Temple's bound for an excited level of H₆⁵⁺ as a piece of the face-centred cubic lattice

Nuclei 1–6, each of charge 1, are fixed at (0,0,1), (0,1,0), (0,1,2), (0,2,1), (1,1,1) and (2,2,1), in units of 3/√2. An electron in ℝ³, at distances r₁, …, r₆ from them, has H = −½Δ − 1/r₁ − … − 1/r₆ in atomic units. We enclose the lowest level E that transforms like z under Cs, about the centroid, from a trial function's mean ⟨H⟩ and variance σ².

Bounds are rounded outwards (lower ones down, upper ones up), and gaps come from the printed numbers. Each basis's ⟨H⟩ and Eckart's numerator are rounded up, and ρ and Eckart's denominator down.

The point group Cs makes the sites within {2,3} equivalent. The distances, which the sums use unrounded, are
site | to 1 | to 2 | to 3 | to 4 | to 5 | to 6 | others' charge/distance, summed
1 | 0 | 3 | 3 | 4.24 | 3 | 6 | 1.40
2 | 3 | 0 | 4.24 | 3 | 3 | 5.20 | 1.43
4 | 4.24 | 3 | 3 | 0 | 3 | 4.24 | 1.47
5 | 3 | 3 | 3 | 3 | 0 | 3 | 1.67
6 | 6 | 5.20 | 5.20 | 4.24 | 3 | 0 | 1.12

All trial functions below have E's symmetry. If ρ is at most the next level of that symmetry, then ⟨(H−E)(H−ρ)⟩ ≥ 0, so E ≥ ⟨H⟩ − σ²/(ρ − ⟨H⟩) once ⟨H⟩ < ρ. Birman–Schwinger with N Sturmian shells on each of the 6 sites and a bounded tail certifies these floors under the first three such levels:
N | lowest | second | third | time
2 | −3.56 | −2.44 | −2.41 | 50 ms
4 | −2.15 | −1.49 | −1.40 | 50 ms
6 | −1.96 | −1.37 | −1.30 | 0.1 s
8 | −1.93 | −1.35 | −1.29 | 0.5 s
11 | −1.914 | −1.343 | −1.287 | 4.4 s
So take ρ = −1.35.

As a first trial function u, add up
3e^(−0.15rᵢ²) + 10e^(−0.8rᵢ²) + 4e^(−5rᵢ²) for i = 2, and its negative for i = 3.
With T = −½Δ and V = T − H, normalized u has ⟨T⟩ = 0.729, ⟨V⟩ = 2.555, ‖Tu‖² = 1.464, 2⟨Tu,Vu⟩ = 5.577 and ⟨V²⟩ = 7.799. So ⟨H⟩ is in [−1.826, −1.825] and σ² = ‖Hu‖² − ⟨H⟩² ≈ 1.464 − 5.577 + 7.799 − 3.333, from unrounded integrals, is at most 0.353, which gives E ≥ −1.826 − 0.353/0.475 ≥ −2.57.

Now give each site Gaussians with exponents 0.015×2.5ʲ, j = 0–32 for s, 0–16 for p, 0–7 for d and 2–5 for f, and keep their combinations of that symmetry; the interval integrals take 35 s. Temple uses the Ritz vector, and Lehmann's bound is Temple's maximized over the basis, which grows in j or in angular momentum, whichever gives the smaller σ². The split is the percentage of σ² within 0.1 of a site, from 0.1 to 1, and beyond 1 (uncertified).
basis | size | ⟨H⟩ | σ² ≤ | split | Temple | Lehmann | its gap/(−E)
s, j≤4 | 5 | −1.814 | 0.428 | 36/49/15 | −2.74 | −2.53 | 38%
s, j≤7 | 8 | −1.851 | 0.252 | 72/13/15 | −2.36 | −2.26 | 21%
s, j≤11 | 12 | −1.852 | 0.0849 | 46/11/43 | −2.03 | −2.02 | 8.8%
sp, j≤11 | 96 | −1.9035 | 0.0423 | 82/5/13 | −1.980 | −1.965 | 3.2%
sp, j≤16 | 136 | −1.9035 | 0.0114 | 34/17/49 | −1.925 | −1.920 | 0.87%
spd, j≤16 | 240 | −1.90620 | 0.00404 | 87/3/10 | −1.9135 | −1.9128 | 0.35%
spd, j≤21 | 245 | −1.90620 | 0.000930 | 45/14/41 | −1.9079 | −1.9076 | 0.073%
spdf, j≤21 | 321 | −1.906305 | 0.000385 | 94/2/4 | −1.90700 | −1.90697 | 0.035%
spdf, j≤26 | 326 | −1.9063058 | 5.96×10⁻⁵ | 65/10/25 | −1.906413 | −1.906399 | 0.0049%
spdf, j≤32 | 332 | −1.9063058 | 2.62×10⁻⁵ | 19/24/57 | −1.906353 | −1.906339 | 0.0017%
In the last row Temple's bound is 2.62×10⁻⁵/0.556 ≈ 4.7×10⁻⁵ under ⟨H⟩, and beats the Sturmian floor −1.914.

Raising the top exponent from 3.4×10⁶ to 3.3×10⁸ divides σ² by 6.5 and lifts Temple's bound by 0.00059, while the unrounded ⟨H⟩ moves by less than 10⁻⁹.

Leaving out some of the 332 functions moves the two unrounded bounds as follows:
left out | ⟨H⟩ rises by | Lehmann falls by
j>11 | 3.6×10⁻⁶ | 0.030
exponents up to 0.0375 | 9.2×10⁻⁸ | 3.6×10⁻⁷
p | 0.0017 | 0.0083
d | 0.0016 | 0.0045
f | 9.8×10⁻⁵ | 0.00055
those on {1} | 0.00017 | 0.00093
those on {2,3} | 0.074 | 0.12
those on {4} | 0.00022 | 0.0011
those on {5} | 0.00041 | 0.0014
those on {6} | 3.6×10⁻⁶ | 1.4×10⁻⁵

The second level's floor from N = 2, −2.44, is under E itself and can't serve as ρ. With ρ = −1.49 from N = 4, Temple's last gap would be 6.3×10⁻⁵ in place of 4.7×10⁻⁵. Lehmann's method with two levels under ρ = −1.29 gives E ≥ −1.906336. Its floor for the second level of this symmetry, with the second Ritz value, puts that level in [−1.34131, −1.34034], which is [0.5649, 0.5660] above E. By Eckart's inequality, at most (⟨H⟩ − E)/(ρ − E) ≤ 3.1×10⁻⁵/0.556 ≤ 5.6×10⁻⁵ of the last Ritz vector's squared norm lies outside the true state. Altogether −1.906336 ≤ E ≤ −1.9063058.